A Schur complement for hard-core bosons on a triangle with three tails

The bonds ⟨ij⟩ are 1–2, 1–3, 1–4, 2–3, 2–5, 3–6. N bosons, at most one to a site, have H = Σ [V nᵢnⱼ − t(bᵢ†bⱼ + bⱼ†bᵢ)]. Enclose the lowest eigenvalue E₀ for
  (a) N = 4; t = 1; V = 4
  (b) N = 4; t = 1; V = 6
  (c) N = 4; t = 1 on 1–2, 1–3, 2–3 and 2 elsewhere; V = 6 on 1–2, 1–3, 2–3 and 1 elsewhere
  (d) N = 4; t = 1; V = 4 on 1–2, 1–3, 2–3 and 2 elsewhere

Bounds, including intermediate ones, are rounded outwards (lower ones down, upper ones up). Percentages come from the rounded numbers as printed.

(a) No off-diagonal element is positive, so by Perron–Frobenius some ground state is nonnegative and has every symmetry. Up to the site permutations (1 2 3)(4 5 6) and (1 2)(4 5), the amplitudes (with their weights) are ψ₁ on 111100 (3), ψ₂ on 110110 (3), ψ₃ on 110101 (6), ψ₄ on 100111 (3). The weight w counts the configurations that share an amplitude. H is symmetric for the squared norm Σ wψ², and ⟨H⟩ = Σ wψ(Hψ)/Σ wψ². On the amplitudes, H acts as
  (Hψ)₁ = 16ψ₁ − 2ψ₃
  (Hψ)₂ = 12ψ₂ − 2ψ₃
  (Hψ)₃ = −ψ₁ − ψ₂ + 7ψ₃ − ψ₄
  (Hψ)₄ = −2ψ₃ + 2ψ₄

Single out ψ₄, which has the lowest diagonal entry. Call its index a, and write Hₐₖ for the coefficient of ψₖ in (Hψ)ₐ. The block Q of the other amplitudes has no positive off-diagonal element. So for any positive vector u, it exceeds the diagonal matrix of the ratios dₖ = (Qu)ₖ/uₖ by a sum of squares. Eliminating those amplitudes then proves H ≥ E, if E is below every dₖ and Σₖ HₐₖHₖₐ/(dₖ − E) ≤ Hₐₐ − E. With u = (1, …, 1) the ratios are 14, 10, 5, and E = 1.43 passes:
  2/(5 − 1.43) ≤ 0.5603 ≤ 2 − 1.43 = 0.57.

With u = (1, 1, 2) the ratios are 12, 8, 6, and E = 1.55 passes:
  2/(6 − 1.55) ≤ 0.4495 ≤ 2 − 1.55 = 0.45.

For an upper bound, ψ = (1, 1, 5, 25) has Hψ = (6, 2, 8, 40) and ⟨H⟩ = (18 + 6 + 240 + 3000)/(3 + 3 + 150 + 1875) = 1088/677 ≤ 1.6071. Second-order perturbation theory, Hₐₐ − Σₖ HₐₖHₖₐ/(Hₖₖ − Hₐₐ), gives 2 − 2/5 = 1.6, within the bounds.

Hence 1.55 ≤ E₀ ≤ 1.6071, a gap of 2.4% of the trial energy's depth below the best unsymmetrized configuration (at 4). Numerically (uncertified) E₀ ≈ 1.6050, so the lower bound has 96% of the slack.

(b) Now
  (Hψ)₁ = 24ψ₁ − 2ψ₃
  (Hψ)₂ = 18ψ₂ − 2ψ₃
  (Hψ)₃ = −ψ₁ − ψ₂ + 11ψ₃ − ψ₄
  (Hψ)₄ = −2ψ₃ + 4ψ₄

Single out ψ₄. With u = (1, …, 1) the ratios are 22, 16, 9, and E = 3.62 passes:
  2/(9 − 3.62) ≤ 0.3718 ≤ 4 − 3.62 = 0.38.

With u = (1, 1, 2) the ratios are 20, 14, 10, and E = 3.68 passes:
  2/(10 − 3.68) ≤ 0.3165 ≤ 4 − 3.68 = 0.32.

For an upper bound, ψ = (0, 0, 2, 15) has Hψ = (−4, −4, 7, 56) and ⟨H⟩ = (84 + 2520)/(24 + 675) = 868/233 ≤ 3.7254. Second-order perturbation theory gives 4 − 2/7 ≈ 3.714, within the bounds.

Hence 3.68 ≤ E₀ ≤ 3.7254, a gap of 2.0% of the trial energy's depth below the best unsymmetrized configuration (at 6). Numerically E₀ ≈ 3.7161, so the lower bound has 80% of the slack.

(c) Now
  (Hψ)₁ = 19ψ₁ − 4ψ₃
  (Hψ)₂ = 8ψ₂ − 2ψ₃
  (Hψ)₃ = −2ψ₁ − ψ₂ + 6ψ₃ − 2ψ₄
  (Hψ)₄ = −4ψ₃ − ψ₄

Single out ψ₄. With u = (1, …, 1) the ratios are 15, 6, 3, and E = −2.47 passes:
  8/(3 + 2.47) ≤ 1.4626 ≤ −1 + 2.47 = 1.47.

With u = (1, 1, 3) the ratios are 7, 2, 5, and E = −2.13 passes:
  8/(5 + 2.13) ≤ 1.1221 ≤ −1 + 2.13 = 1.13.

For an upper bound, ψ = (1, 1, 5, 18) has Hψ = (−1, −2, −9, −38) and ⟨H⟩ = (−3 − 6 − 270 − 2052)/(3 + 3 + 150 + 972) = −777/376 ≤ −2.0664. Second-order perturbation theory gives −1 − 8/7 ≈ −2.143, provably too low.

Hence −2.13 ≤ E₀ ≤ −2.0664, a gap of 2.1% of the trial energy's depth below the best unsymmetrized configuration (at 1). Numerically E₀ ≈ −2.0681, so the lower bound has 97% of the slack.

(d) Now
  (Hψ)₁ = 14ψ₁ − 2ψ₃
  (Hψ)₂ = 8ψ₂ − 2ψ₃
  (Hψ)₃ = −ψ₁ − ψ₂ + 5ψ₃ − ψ₄
  (Hψ)₄ = −2ψ₃

Single out ψ₄. With u = (1, …, 1) the ratios are 12, 6, 3, and E = −0.57 passes:
  2/(3 + 0.57) ≤ 0.5603 ≤ 0.57.

With u = (1, 1, 2) the ratios are 10, 4, 4, and E = −0.45 passes:
  2/(4 + 0.45) ≤ 0.4495 ≤ 0.45.

For an upper bound, ψ = (1, 1, 5, 24) has Hψ = (4, −2, −1, −10) and ⟨H⟩ = (12 − 6 − 30 − 720)/(3 + 3 + 150 + 1728) = −62/157 ≤ −0.3949. Second-order perturbation theory gives −2/5 = −0.4, within the bounds.

Hence −0.45 ≤ E₀ ≤ −0.3949, a gap of 2.3% of the trial energy's depth below the best unsymmetrized configuration (at 2). Numerically E₀ ≈ −0.3983, so the lower bound has 94% of the slack.